Classical spins with off-diagonal and single-ion terms on the simple cubic lattice, with J₁, J₂, Γ₂ and A

The infinite simple cubic lattice consists of the integer points (x, y, z), with metric R² = x² + y² + z². Each site has a classical unit vector S in three dimensions, and each pair of class 1 has the energy J₁ S·S′ and each pair of class 2 has the energy J₂ S·S′ − Γ₂ n_αn_β(S_αS′_β + S_βS′_α). For the separation (x, y, z) from S to S′, n is the shortest integer vector along it, and α, β are the axes on which n is not zero. Each site adds A S_z².

class | R² | example | pairs per site
1 | 1 | (0,0,0) to (1,0,0) | 3
2 | 2 | (0,0,0) to (1,1,0) | 6

Bound the ground-state energy per site, E₀, for (J₁, J₂, Γ₂, A) = (2, 3, 2, 3), (−2, −1, 1, 3), (−5, 3, 3, 2) and (5, 3, −3, 1).

Decimal bounds are rounded outwards (lower ones down, upper ones up). Gaps come from the printed bounds.

The Luttinger–Tisza method relaxes |S| = 1 on every site to ⟨|S|²⟩ = 1 on average. The energy is then a quadratic form in Fourier modes, so E₀ ≥ min λ(k), where λ is the lowest eigenvalue of Λ = ½ Σ M e^(ik·r), summed over the separations r, with M the matrix of a bond S·MS′ (and twice the single-ion matrix at r = 0). Here k·r = ux + vy + wz. The nonzero upper entries are
Λ(x,x) = Λ(y,y) = J₁(cos u + cos v + cos w) + 2J₂(cos u cos v + cos u cos w + cos v cos w)
Λ(x,y) = 2Γ₂ sin u sin v
Λ(x,z) = 2Γ₂ sin u sin w
Λ(y,z) = 2Γ₂ sin v sin w
Λ(z,z) = J₁(cos u + cos v + cos w) + 2J₂(cos u cos v + cos u cos w + cos v cos w) + A

Symmetric points of the zone, with some exact eigenvalues, are:
k₁ = (0°, 0°, 0°): 3J₁ + 6J₂ (×2), 3J₁ + 6J₂ + A
k₂ = (180°, 0°, 0°): J₁ − 2J₂ (×2), J₁ − 2J₂ + A
k₃ = (0°, 0°, 180°): J₁ − 2J₂ (×2), J₁ − 2J₂ + A
k₄ = (180°, 180°, 0°): −J₁ − 2J₂ (×2), A − J₁ − 2J₂
k₅ = (180°, 0°, 180°): −J₁ − 2J₂ (×2), A − J₁ − 2J₂
k₆ = (180°, 180°, 180°): 6J₂ − 3J₁ (×2), 6J₂ + A − 3J₁

For (2, 3, 2, 3), the largest singular value of M is 2 in class 1 and 5 in class 2, and the single-ion term is at least 0, so term by term E₀ ≥ −3·2 − 6·5 = −36.
In floating point, λ = 24, −4, −4, −8, −8, 12 at the symmetric points. The least found is −42/5, at k = (143.1°, 143.1°, 0°). A grid of N steps along each reciprocal period misses at most B(2π/N)²/8, where B sums bounds on Λ's second derivatives in those phases. With B = 66, the grids N = 8, 64, 8192 (refined only where needed, in interval arithmetic) have the least λ = −8.3137, −8.3927, −42/5, and so prove E₀ ≥ −13.5, −8.473, −8.4001, in 0.6 s. The eigenvector there is linearly polarized.
Collinear spins with periods (1,0,0), (0,1,1), (0,1,−1), pointing along [0,−1,0] at (0,0,0); [0,1,0] at (0,1,0), have energies per site, coupling by coupling, of (−2, −6, 0, 0) and E = −8. So −8.4001 ≤ E₀ ≤ −8. Relative to the size of the upper bound, the gaps were 350% (terms) and 5.0% (Luttinger–Tisza).

For (−2, −1, 1, 3), the largest singular value of M is 2 in class 1 and 2 in class 2, and the single-ion term is at least 0, so term by term E₀ ≥ −3·2 − 6·2 = −18.
Here λ = −12, 0, 0, 4, 4, 0 at the symmetric points. The least found is −12, at k₁. With B = 30, the grids N = 8, 64, 8192 each have the least λ = −12, and so prove E₀ ≥ −14.4, −12.037, −12.0001.
Parallel spins along (1,0,0) have energies (−6, −6, 0, 0) and E = −12. So −12.0001 ≤ E₀ ≤ −12. The gaps were 50% (terms) and 0.00083% (Luttinger–Tisza, all from the grid and rounding).

For (−5, 3, 3, 2), the largest singular value of M is 5 in class 1 and 6 in class 2, and the single-ion term is at least 0, so term by term E₀ ≥ −3·5 − 6·6 = −51.
Here λ = 3, −11, −11, −1, −1, 33 at the symmetric points. The least found is −133/12, at k = (23.6°, 23.6°, 180°). With B = 87, the grids N = 8, 64, 8192 have the least λ = −11, −11.0827, −133/12, and so prove E₀ ≥ −17.8, −11.19, −11.0834, in 3 s. The eigenvector there is linearly polarized.
Collinear spins with periods (1,0,0), (0,1,0), (0,0,2), pointing along [1,0,0] at (0,0,0); [−1,0,0] at (0,0,1), have energies (−5, −6, 0, 0) and E = −11. So −11.0834 ≤ E₀ ≤ −11. The gaps were 364% (terms) and 0.76% (Luttinger–Tisza).

For (5, 3, −3, 1), the largest singular value of M is 5 in class 1 and 6 in class 2, and the single-ion term is at least 0, so term by term E₀ ≥ −3·5 − 6·6 = −51.
Here λ = 33, −1, −1, −11, −11, 3 at the symmetric points. The least found is −13.5550, at k = (104°, 104°, 105.4°). With B = 87, the grids N = 8, 64, 8192 have the least λ = −12.9818, −13.5462, −13.5550, and so prove E₀ ≥ −19.7, −13.652, −13.5551, in 1 s. The eigenvector there is linearly polarized.
Coplanar spins, optimized in the 6-site cell with periods (1,−1,0), (1,2,0), (0,1,2) (directions not listed), have energies (−4.86402, 1.38999, −8.84005, 0.39721) and E ≤ −11.9168. So −13.5551 ≤ E₀ ≤ −11.9168. The gaps were 328% (terms) and 14% (Luttinger–Tisza).